30 free fermions in a polyomino of 16 squares

· A · · ·
B C D E F
G H I J ·
K L M N ·
· O P · ·

A to P are unit squares. Spinless fermions fill the lowest 30 levels λₙ of the continuum −∇² in their union, which has hard walls. Bound each level and the total energy. Which level is sin πx sin πy?

Bounds are rounded outwards (lower ones down, upper ones up). Gaps and percentages come from the printed bounds.

With area 16, the Li–Yau bound on the sum is 2π×30²/16 ≥ 353.4. Cutting the region into rectangles, and freeing each side that isn't entirely wall, lowers every level. A rectangle's levels are π² times the sum of (half-waves/length)² along x and y:

piece | size | hard on | levels/π²
A | 1×1 | left, right, top | 1 + (1/2)² = 5/4; too high: 1 + (3/2)² = 13/4
BCDGHIKLM | 3×3 | left | (1/6)² + 0 = 1/36; (1/6)² + (1/3)² = 5/36; (1/2)² + 0 = 1/4; (1/2)² + (1/3)² = 13/36; (1/6)² + (2/3)² = 17/36; (1/2)² + (2/3)² = 25/36; (5/6)² + 0 = 25/36; (5/6)² + (1/3)² = 29/36; (1/6)² + 1 = 37/36; (5/6)² + (2/3)² = 41/36; (1/2)² + 1 = 5/4; (7/6)² + 0 = 49/36; (7/6)² + (1/3)² = 53/36; (5/6)² + 1 = 61/36; (1/6)² + (4/3)² = 65/36; (7/6)² + (2/3)² = 65/36; (1/2)² + (4/3)² = 73/36; (3/2)² + 0 = 9/4; (7/6)² + 1 = 85/36; (3/2)² + (1/3)² = 85/36; too high: (5/6)² + (4/3)² = 89/36
EF | 2×1 | right, top | (1/4)² + (1/2)² = 5/16; (3/4)² + (1/2)² = 13/16; (5/4)² + (1/2)² = 29/16; (1/4)² + (3/2)² = 37/16; too high: (3/4)² + (3/2)² = 45/16
JN | 1×2 | right, bottom | (1/2)² + (1/4)² = 5/16; (1/2)² + (3/4)² = 13/16; (1/2)² + (5/4)² = 29/16; (3/2)² + (1/4)² = 37/16; too high: (3/2)² + (3/4)² = 45/16
OP | 2×1 | left, right, bottom | (1/2)² + (1/2)² = 1/2; 1 + (1/2)² = 5/4; too high: (1/2)² + (3/2)² = 5/2

Hard partitions raise every level:

piece | size | levels/π²
A, F | 1×1 | 1 + 1 = 2; too high: 1 + 2² = 5
BCDEGHIJKLMN | 4×3 | (1/4)² + (1/3)² = 25/144; (1/2)² + (1/3)² = 13/36; (1/4)² + (2/3)² = 73/144; (3/4)² + (1/3)² = 97/144; (1/2)² + (2/3)² = 25/36; (3/4)² + (2/3)² = 145/144; (1/4)² + 1 = 17/16; 1 + (1/3)² = 10/9; (1/2)² + 1 = 5/4; 1 + (2/3)² = 13/9; (3/4)² + 1 = 25/16; (5/4)² + (1/3)² = 241/144; (1/4)² + (4/3)² = 265/144; 1 + 1 = 2; (5/4)² + (2/3)² = 289/144; (1/2)² + (4/3)² = 73/36; (3/4)² + (4/3)² = 337/144; (3/2)² + (1/3)² = 85/36; (5/4)² + 1 = 41/16; (3/2)² + (2/3)² = 97/36; 1 + (4/3)² = 25/9; (1/4)² + (5/3)² = 409/144; (1/2)² + (5/3)² = 109/36; (7/4)² + (1/3)² = 457/144; (3/2)² + 1 = 13/4; too high: (3/4)² + (5/3)² = 481/144
OP | 2×1 | (1/2)² + 1 = 5/4; 1 + 1 = 2; (3/2)² + 1 = 13/4; too high: (1/2)² + 2² = 17/4

Crouzeix–Raviart levels μₙ on triangles of diameter at most h give 1/λₙ ≤ 1/μₙ + (0.1893h)² (Liu). This proves λ₃₇ ≥ 35.6, which lets the Lehmann–Goerisch method turn 36 piecewise polynomial Ritz functions into lower bounds. Level by level, there are four lower bounds and two upper ones:

n | ≥ cut | ≥ enclosing 5×5 box | ≥ Liu | ≥ Lehmann | ≤ Ritz | ≤ partitioned
1 | 0.27 | 0.78 | 1.43 | 1.43697 | 1.43698 | 1.72
2 | 1.37 | 1.97 | 3.41 | 3.42315 | 3.42316 | 3.57
3 | 2.46 | 1.97 | 3.61 | 3.63680 | 3.63682 | 5.01
4 | 3.08 | 3.15 | 6.02 | 6.05846 | 6.05848 | 6.65
5 | 3.08 | 3.94 | 6.37 | 6.40389 | 6.40390 | 6.86
6 | 3.56 | 3.94 | 6.71 | 6.74237 | 6.74238 | 9.94
7 | 4.66 | 5.13 | 9.24 | 9.30144 | 9.30147 | 10.49
8 | 4.93 | 5.13 | 9.78 | 9.85340 | 9.85343 | 10.97
9 | 6.85 | 6.71 | 10.50 | 10.57367 | 10.57369 | 12.34
10 | 6.85 | 6.71 | 10.79 | 10.85626 | 10.85628 | 12.34
11 | 7.95 | 7.10 | 12.44 | 12.51949 | 12.51951 | 14.26
12 | 8.01 | 7.89 | 13.22 | 13.31266 | 13.31269 | 15.43
13 | 8.01 | 7.89 | 14.41 | 14.51176 | 14.51178 | 16.52
14 | 10.14 | 9.86 | 14.99 | 15.09745 | 15.09748 | 18.17
15 | 11.24 | 9.86 | 15.66 | 15.76775 | 15.76777 | 19.74
16 | 12.33 | 10.26 | 16.59 | 16.72025 | 16.72027 | 19.74
17 | 12.33 | 10.26 | 17.14 | 17.28659 | 17.28662 | 19.74
18 | 12.33 | 11.44 | 19.06 | 19.24115 | 19.24120 | 19.74
19 | 13.43 | 11.44 | 19.60 | 19.73920 | 19.73921 | 19.81
20 | 14.53 | 12.63 | 19.61 | 19.79364 | 19.79368 | 20.02
21 | 16.72 | 13.42 | 21.32 | 21.51649 | 21.51654 | 23.10
22 | 17.82 | 13.42 | 22.63 | 22.88720 | 22.88728 | 23.31
23 | 17.82 | 14.60 | 23.00 | 23.27884 | 23.27895 | 25.30
24 | 17.88 | 14.60 | 23.68 | 23.94309 | 23.94324 | 26.60
25 | 17.88 | 15.79 | 25.22 | 25.48123 | 25.48148 | 27.42
26 | 20.01 | 15.79 | 25.29 | 25.56048 | 25.56069 | 28.04
27 | 22.20 | 16.18 | 26.60 | 26.93097 | 26.93129 | 29.89
28 | 22.82 | 16.18 | 27.06 | 27.38650 | 27.38686 | 31.33
29 | 22.82 | 17.76 | 29.24 | 29.61546 | 29.61622 | 32.08
30 | 23.30 | 17.76 | 29.55 | 29.96847 | 29.96900 | 32.08

Below, bracketing sums the cut and partitioned columns, and the finer Liu row and the last row sum theirs. The other rows are separate runs. Rows with a polynomial degree use Lehmann–Goerisch and Ritz, on meshes that are plain or graded towards the re-entrant corners. Liu's totals are compared with the last upper bound.

method | size | total ≥ | total ≤ | gap/upper | time
bracketing | 5 and 4 pieces | 346 | 543 | 36% | –
Liu, h = 0.35 | 728 edges | 428.7 | – | 12% | 0.2 s
Liu, h = 0.088 | 12128 edges | 484.1 | – | 0.97% | 2.4 s
degree 2 | 217 functions | no bound, as Ritz value 36 is 37.71 | 509.8 | – | 20 ms
degree 3 | 517 functions | 481.4 | 490.2 | 1.8% | 80 ms
degree 3, graded | 1027 functions | 486.4 | 489.6 | 0.65% | 0.1 s
degree 5, graded | 4401 functions | 488.8450 | 488.8484 | 0.00070% | 0.6 s

The function sin πx sin πy vanishes on every grid line, so 2π² = 19.739… is an exact level. Only the enclosure of λ₁₉ contains it, so it is that level, and simple. It has 16 nodal domains, where Courant's theorem allows 19.